How much charge puts FeH²⁶⁺'s 2pπ level at −800/9?

An electron in ℝ³ has H = −½Δ − λ(26/r_A + 1/r_B) in atomic units, with A and B fixed 0.15 apart. 2pπ is the lowest level with axial angular momentum 1. We enclose the coupling λ at which its energy is −800/9.

Bounds are rounded outwards (lower ones down, upper ones up), and the denominator ⟨P·WP⟩ is rounded down. Gaps come from the printed bounds.

Put ξ = (r_A+r_B)/0.15, η = (r_B−r_A)/0.15 and ψ = (x+iy)e^(−ξ)P(ξ,η), with AB along z. Times 2r_Ar_B, the equation becomes LP = λWP, with W = 4.05ξ + 3.75η ≥ 0.3 and
LP = −(ξ²−1)(P_ξξ − 2P_ξ) − 4ξ(P_ξ − P) − (1−η²)(P_ηη − P) + 4ηP_η.
L is symmetric for the weight [(ξ²−1)(1−η²)]e^(−2ξ), under which ξ and η are independent, with ⟨ξ⟩ = 13/6, ⟨ξ²⟩ = 16/3, ⟨η²⟩ = 1/5, ⟨η⁴⟩ = 3/35, ⟨η⁶⟩ = 1/21, ⟨η⁸⟩ = 1/33 and ⟨η¹⁰⟩ = 3/143.

λ is the lowest eigenvalue of this problem, and Temple's bound needs a floor ρ under the second. The values of 1/λ are the eigenvalues of the attraction relative to −½Δ + 800/9. For one charge Z they are (3/40)Z times 1/2 (once), 1/3, 1/4, …, from hydrogen's levels at m = 1. By Weyl's inequality, the sum's second is at most A's second plus B's first. So 1/λ₂ ≤ (39/20)(1/3) + (3/40)(1/2), and ρ = 16/11 will do. Adding the two top ones already gives λ ≥ 80/81.

L acts as
L(1) = 1 + 4ξ − η²,
L(η) = 5η + 4ξη − η³,
L(η²) = −2 + 11η² + 4ξη² − η⁴,
L(η³) = −6η + 19η³ + 4ξη³ − η⁵,
so P = 9 + 8η + 4η² + η³ has LP = 1 + 36ξ + 34η + 32ξη + 35η² + 16ξη² + 11η³ + 4ξη³ − 4η⁴ − η⁵ and WP = 36.45ξ + 33.75η + 32.4ξη + 30η² + 16.2ξη² + 15η³ + 4.05ξη³ + 3.75η⁴.
Then ⟨P·LP⟩/⟨P·WP⟩ ≈ 1107.84/1109.72, the mean, is between 0.9982 and 0.9984, so λ ≤ 0.9984. The residual f = LP − WP is
1 − 0.45ξ + 0.25η − 0.4ξη + 5η² − 0.2ξη² − 4η³ − 0.05ξη³ − 7.75η⁴ − η⁵.
Averaged over η, f² is about 2.786 − 1.014ξ + 0.2775ξ², and its exact coefficients give ⟨f²⟩ ≤ 2.08. The variance is at most ⟨f²/W⟩/⟨P·WP⟩, and W ≥ 0.3 puts that under 2.08/(0.3×1109.72) ≤ 0.00625. Temple's bound, mean − variance/(ρ − mean), is λ ≥ 0.9982 − 0.00625/(16/11 − 0.9984) ≥ 0.984, still short of 80/81.

Goerisch's device recovers what W ≥ 0.3 wastes: for any polynomial w, ⟨f²/W⟩ ≤ 2⟨fw⟩ − ⟨Ww²⟩ + ⟨(f−Ww)²⟩/0.3. From 6.94 at w = 0, the best w of degrees (0,1) in ξ and η gives 2.88 (λ ≥ 0.9925), (1,2) gives 2.07 (λ ≥ 0.9941), (1,4) gives 0.680 (λ ≥ 0.9968), (2,6) gives 0.445 (λ ≥ 0.9973) and (4,8) gives 0.341 (λ ≥ 0.9975).

At w = 0, dropping any term but the 9 from 9 + 8η + 4η² + η³ leaves only λ ≤ 1.08 without 8η, [0.34, 1.01] without 4η² and [0.928, 1.000] without η³.

Lehmann's method maximizes Temple's bound over all P of given degrees in ξ and η, still with ρ = 16/11. The small w has the same degrees as P, and the large w, which the gap refers to, one more in ξ and two more in η. Each row raises whichever degree turns out to help more.
degrees | λ ≥ (small w) | λ ≥ (large w) | λ ≤ | gap/λ | time
(0,0) | none | 0.778 | 1.079 | 30% | 3 ms
(0,1) | 0.764 | 0.979 | 1.006 | 2.7% | 5 ms
(0,2) | 0.9774 | 0.9960 | 0.9984 | 0.24% | 8 ms
(0,3) | 0.99637 | 0.99780 | 0.99803 | 0.023% | 9 ms
(1,3) | 0.997690 | 0.997922 | 0.998005 | 0.0083% | 30 ms
(1,4) | 0.997896 | 0.997973 | 0.997997 | 0.0024% | 50 ms
(2,4) | 0.9979713 | 0.9979901 | 0.9979960 | 0.00059% | 0.1 s
(3,4) | 0.9979850 | 0.9979935 | 0.9979959 | 0.00024% | 0.2 s
(3,5) | 0.9979918 | 0.9979946 | 0.9979958 | 0.00012% | 0.2 s

By scaling, charges 26 and 1 at the distance 0.15λ have the energy (−800/9)/λ². By the virial theorem, distance times energy falls as they part, so FeH²⁶⁺ at 0.15 has 2pπ below (−800/9)/0.997996 ≤ −89.06.